Consistent marginals for the spin-(½, 1) XXZ two-leg ladder with single-ion anisotropy and biquadratic exchange

Each cell n ∈ ℤ has spins aₙ and bₙ of lengths ½ and 1 (ħ = 1), and

H = Σₙ [−(aˣₙaˣₙ₊₁ + aʸₙaʸₙ₊₁) − (bˣₙbˣₙ₊₁ + bʸₙbʸₙ₊₁) − 0.5 (aᶻₙaᶻₙ₊₁ + bᶻₙbᶻₙ₊₁) + 1.5 (aˣₙbˣₙ + aʸₙbʸₙ) + 0.75 aᶻₙbᶻₙ + (bᶻₙ)² − (bₙ·bₙ₊₁)²].

Bound the ground-state energy per cell, e, by requiring a cluster's density matrix to look translation invariant.

Gaps and percentages come from the printed, rounded numbers, unless stated otherwise.

On the consecutive sites a₁, b₁, a₂, b₂, a₃ (written a₁…a₃), sharing each term equally among its copies gives

K = −(1/2) (aˣ₁aˣ₂ + aʸ₁aʸ₂ + aˣ₂aˣ₃ + aʸ₂aʸ₃ + bᶻ₁bᶻ₂) − (bˣ₁bˣ₂ + bʸ₁bʸ₂) − (1/4) (aᶻ₁aᶻ₂ + aᶻ₂aᶻ₃) + (3/4) (aˣ₁bˣ₁ + aʸ₁bʸ₁ + aˣ₂bˣ₂ + aʸ₂bʸ₂) + (3/8) (aᶻ₁bᶻ₁ + aᶻ₂bᶻ₂) + (1/2) [(bᶻ₁)² + (bᶻ₂)²] − (b₁·b₂)²,

whose translates add up to H. The sectors of K begin at −2.9667 for total Sᶻ = ±½ (18 states), −2.691 for ±3/2 (12), −1.717 for ±5/2 (5) and −0.25 for ±7/2 (1). So e ≥ −2.9667 (bounds are verified and rounded outwards). Averaged over translations, the true state has the same reduced density matrix (marginal) on a₁b₁a₂ and a₂b₂a₃, and minimizing ⟨K⟩ under that condition raises the bound to −2.9509. To see what matters, each row below requires one more operator to have the same mean on all its copies in the cluster. Each was picked for its gain and simplicity, from up to 13 tried at that step.

operator | copies' means in the previous optimal density matrix | e ≥ | part of the full gain so far | lost if only this row is dropped (from unrounded values)
bˣₙaˣₙ₊₁ + bʸₙaʸₙ₊₁ | −0.50, −0.38 | −2.9594 | 46% | 18%
aᶻₙaᶻₙ₊₁ | −0.023, −0.042 | −2.9586 | 51% | 6%
bᶻₙaᶻₙ₊₁ | −0.032, −0.047 | −2.9561 | 67% | 22%
aˣₙ(bᶻₙ)²aˣₙ₊₁ + aʸₙ(bᶻₙ)²aʸₙ₊₁ | 0.043, 0.058 | −2.9534 | 84% | 0.8%
aˣₙaˣₙ₊₁ + aʸₙaʸₙ₊₁ | 0.261, 0.256 | −2.9526 | 89% | 1%
aᶻₙbᶻₙ | −0.127, −0.121 | −2.9520 | 93% | 10%
(bᶻₙ)² | 0.300, 0.309 | −2.9509 | 100% | 7%

The multipliers of these conditions add terms that cancel between translates. Rounded, they give the certificate

K′ = −0.2 (aˣ₁aˣ₂ + aʸ₁aʸ₂) − 0.8 (aˣ₂aˣ₃ + aʸ₂aʸ₃) − (bˣ₁bˣ₂ + bʸ₁bʸ₂) + 0.3 aᶻ₁aᶻ₂ − 0.8 aᶻ₂aᶻ₃ − 0.5 bᶻ₁bᶻ₂ + 0.75 (aˣ₁bˣ₁ + aʸ₁bʸ₁) + 0.75 (aˣ₂bˣ₂ + aʸ₂bʸ₂) + 0.75 aᶻ₂bᶻ₂ + 0.3 (bᶻ₁)² + 0.7 (bᶻ₂)² − (b₁·b₂)² − 0.4 (bˣ₁aˣ₂ + bʸ₁aʸ₂) + 0.4 (bˣ₂aˣ₃ + bʸ₂aʸ₃) + 0.6 bᶻ₁aᶻ₂ − 0.6 bᶻ₂aᶻ₃ − 0.1 [aˣ₁(bᶻ₁)²aˣ₂ + aʸ₁(bᶻ₁)²aʸ₂] + 0.1 [aˣ₂(bᶻ₂)²aˣ₃ + aʸ₂(bᶻ₂)²aʸ₃].

The sectors of K′ begin at −2.9512 for total Sᶻ = ±½, −2.692 for ±3/2, −1.798 for ±5/2 and −0.25 for ±7/2. So e ≥ −2.9512. The last row's −2.9509 uses the multipliers before rounding, in a separate certificate.

Matrix-product states of bond dimension χ give e ≤ −2.849 (χ = 2), −2.868 (χ = 4), −2.872 (χ = 8) and −2.873 (χ = 16 to 32). The best product state found has −2.651, so the correlation energy is about 0.222. The table's three lower bounds impose no condition, equal means for the terms of H, and equal marginals. The gap from the third to −2.873 is given relative to the correlation energy.

best cluster tried of each length | states | no condition | terms of H | marginals | gap | time
a₁…b₂ | 36 | −3.033 | −3.033 | −3.033 | 72% | 0.06 s
a₁…a₃ | 72 | −2.9667 | −2.956 | −2.9509 | 35% | 0.09 s
a₁…b₃ | 216 | −2.927 | −2.920 | −2.918 | 20% | 0.3 s
b₁…b₄ | 648 | −2.961 | −2.913 | −2.912 | 18% | 2 s

Hence −2.912 ≤ e ≤ −2.873. The lower bound comes from the marginals on b₁…b₄, by a separate certificate that is not printed. On b₁…b₄, operators outside H close 3% of the gap left at −2.913.

uncertified mean (a selection) | optimum on 5 spins | on 7 | trial state
aˣₙaˣₙ₊₁ + aʸₙaʸₙ₊₁ | 0.258 | 0.252 | 0.237
bˣₙbˣₙ₊₁ + bʸₙbʸₙ₊₁ | 0.901 | 0.795 | 0.731
aᶻₙaᶻₙ₊₁ | −0.027 | −0.025 | −0.019
bᶻₙbᶻₙ₊₁ | −0.060 | −0.033 | −0.022
aˣₙbˣₙ + aʸₙbʸₙ | −0.619 | −0.596 | −0.589
aᶻₙbᶻₙ | −0.123 | −0.108 | −0.104
(bᶻₙ)² | 0.304 | 0.273 | 0.266
(bₙ·bₙ₊₁)² | 1.119 | 1.192 | 1.231

The optimum has entropy 1.00 bits on a₁…a₃ but 1.48 on a₁b₁a₂, a drop that no translation-invariant state can have. On b₁…b₄ the drop is 0.55 bits.

With coefficient g on O = (bₙ·bₙ₊₁)², equal marginals within a₁…b₃ and freshly optimized trial states with χ ≤ 16 give:

g | e ≥ | e ≤ | product state | gap | ⟨O⟩ at the optimum | in the trial state
−0.25 | −2.121 | −2.052 | −1.805 | 28% | 1.022 | 1.038
−0.5 | −2.378 | −2.314 | −2.071 | 26% | 1.037 | 1.059
−1 | −2.918 | −2.873 | −2.651 | 20% | 1.172 | 1.231
−1.5 | −3.736 | −3.671 | −3.433 | 27% | 2.270 | 2.038
−2 | −4.985 | −4.821 | −4.362 | 36% | 2.598 | 2.474